A four-state model of the C1–N2 spin correlation in formaldonitrone, bounded by hand

Formaldonitrone, CH₃NO, is the planar all-trans zigzag CH₂–NH–O, numbered 1 to 3 in that order. Its chain bonds lie in the yz plane at ±30° to +y, with the even atoms towards +z, and all its angles are 120°. It has C1–N2 = 1.31, N2–O3 = 1.26, C–H = 1.09 and N–H = 1.01 Å. Take the Coulomb Hamiltonian Ĥ of 4 π electrons (20 more are frozen) in 3 orbitals: π₁² π₂² of Hartree–Fock (RHF) in cc-pVDZ, and the virtual π combination closest to the STO-3G space. A is the C1–N2 spin correlation, the scalar product of the π spins on the two atoms. Atomic orbitals are the valence STO-3G functions, projected on the active orbitals and Löwdin-orthogonalized.

Keep only the RHF determinant Φ and the normalized parts π₂² → π₃² of ĤΦ, π₁ π₂ → π₃² of AΦ and π₁² → π₃² of ĤΦ. In that order, rounding defines a finite model. With rows separated by semicolons, the energy above Φ's, in 0.01 Eh, is
H = [0, 12, 4, 11; 12, 63, −18, 12; 4, −18, 90, −11; 11, 12, −11, 103],
and A = −0.2726 + 0.01B, with
B = [0, 9, 25, 18; 9, 24, −9, −6; 25, −9, 4, −16; 18, −6, −16, 15].
Enclose ⟨B⟩ in the lowest eigenvector ψ of H, whose eigenvalue is E₀. Bounds are rounded outwards.

The bounds on s² and 2sΔ, and the second proof's energy U, are rounded up before they are used. Widths and the percentage come from the printed numbers.

Without its first row and column, H has Gershgorin discs that start at 63 − 18 − 12 = 33, 90 − 18 − 11 = 61 and 103 − 12 − 11 = 80. By interlacing, its second eigenvalue is at least β = 33. The discs of B give −52 ≤ B ≤ 55. A trial vector with mean energy U and variance σ² is within an angle of ψ whose sine s obeys s² ≤ σ²/(σ² + (β − U)²). If B has mean b and variance Δ² in it, splitting ψ along and across it gives b − 2sΔ − s²(b + 52) ≤ ⟨B⟩ ≤ b + 2sΔ + s²(55 − b).

Φ itself has U = b = 0, σ² = 12² + 4² + 11² = 281 and Δ² = 9² + 25² + 18² = 1030. So s² ≤ 281/(281 + 33²) ≈ 0.206, 2sΔ ≤ 29.2, and ⟨B⟩ lies in [−40, 41].

First-order perturbation theory gives (1, −12/63, −4/90, −11/103), and 20 times that rounds to v = (20, −4, −1, −2). Then v·v = 421, Hv = (−74, −18, 84, −23) and Bv = (−97, 105, 564, 370), so U = −1446/421 ≈ −3.4347, σ² = 13385/421 − U² ≈ 19.996, b = −3664/421 ≈ −8.703 and Δ² = 475430/421 − b² ≈ 1054. So s² ≤ 19.996/(19.996 + 36.435²) ≈ 0.0149, 2sΔ ≤ 7.93, and ⟨B⟩ lies in [−18, 1].

Correcting each entry but the first by its residual over H_ii − U gives (20, −4 + 31.7/66.4, −1 − 80.6/93.4, −2 + 29.9/106.4), and 5 times that rounds to v = (100, −18, −9, −9). Then v·v = 10486, Hv = (−351, 120, 13, 56) and Bv = (−549, 603, 2770, 1917), so U = −37881/10486 ≈ −3.612531, σ² = 140906/10486 − U² ≈ 0.38716, b = −107937/10486 ≈ −10.293 and Δ² = 12012799/10486 − b² ≈ 1040. So s² ≤ 0.38716/(0.38716 + 36.613²) ≈ 0.000289, 2sΔ ≤ 1.10, and ⟨B⟩ lies in [−11.5, −9.1].

A second proof needs no gap. If H + λB − L is positive, its mean in ψ gives λ⟨B⟩ ≥ L − E₀ ≥ L − U, with U = −3.6125 from the last v. Each L is just under the lowest eigenvalue of H + λB, found numerically, at the best of 12 round λ of each sign. For λ = 0.02 and L = −3.8295 that matrix is [3.8295, 12.18, 4.5, 11.36; 12.18, 67.3095, −18.18, 11.88; 4.5, −18.18, 93.9095, −11.32; 11.36, 11.88, −11.32, 107.1295]. Eliminating from the last row up, exactly but shown rounded, leaves [2.62489, 10.92025, 5.70037; 10.92025, 65.99208, −16.92468; 5.70037, −16.92468, 92.71336], then [2.27441, 11.96084; 11.96084, 62.90251], and finally 2.27441 − 11.96084²/62.90251 ≈ 7×10⁻⁵. All pivots are positive, so ⟨B⟩ ≥ (−3.8295 + 3.6125)/0.02 = −10.85.

For λ = −0.02 and L = −3.4145 that matrix is [3.4145, 11.82, 3.5, 10.64; 11.82, 65.9345, −17.82, 12.12; 3.5, −17.82, 93.3345, −10.68; 10.64, 12.12, −10.68, 106.1145]. Eliminating from the last row up, exactly but shown rounded, leaves [2.34764, 10.60474, 4.57087; 10.60474, 64.5502, −16.60017; 4.57087, −16.60017, 92.2596], then [2.12118, 11.42717; 11.42717, 61.56335], and finally 2.12118 − 11.42717²/61.56335 ≈ 0.0001. All pivots are positive, so ⟨B⟩ ≤ (−3.4145 + 3.6125)/(−0.02) = −9.9.

The second proof's interval is 2.5 times narrower than the first proof's best. Together they put ⟨B⟩ in [−10.85, −9.9], and this model's ⟨A⟩ in [−0.3811, −0.3716]. Diagonalization (uncertified) gives E₀ = −3.6170, a second eigenvalue of 55.3 against β = 33, and ⟨B⟩ = −10.377, of whose size the width is 9.2%. With all ¹A′ states of these orbitals, ⟨A⟩ would be −0.363; the bounds cover neither the truncation nor the rounding.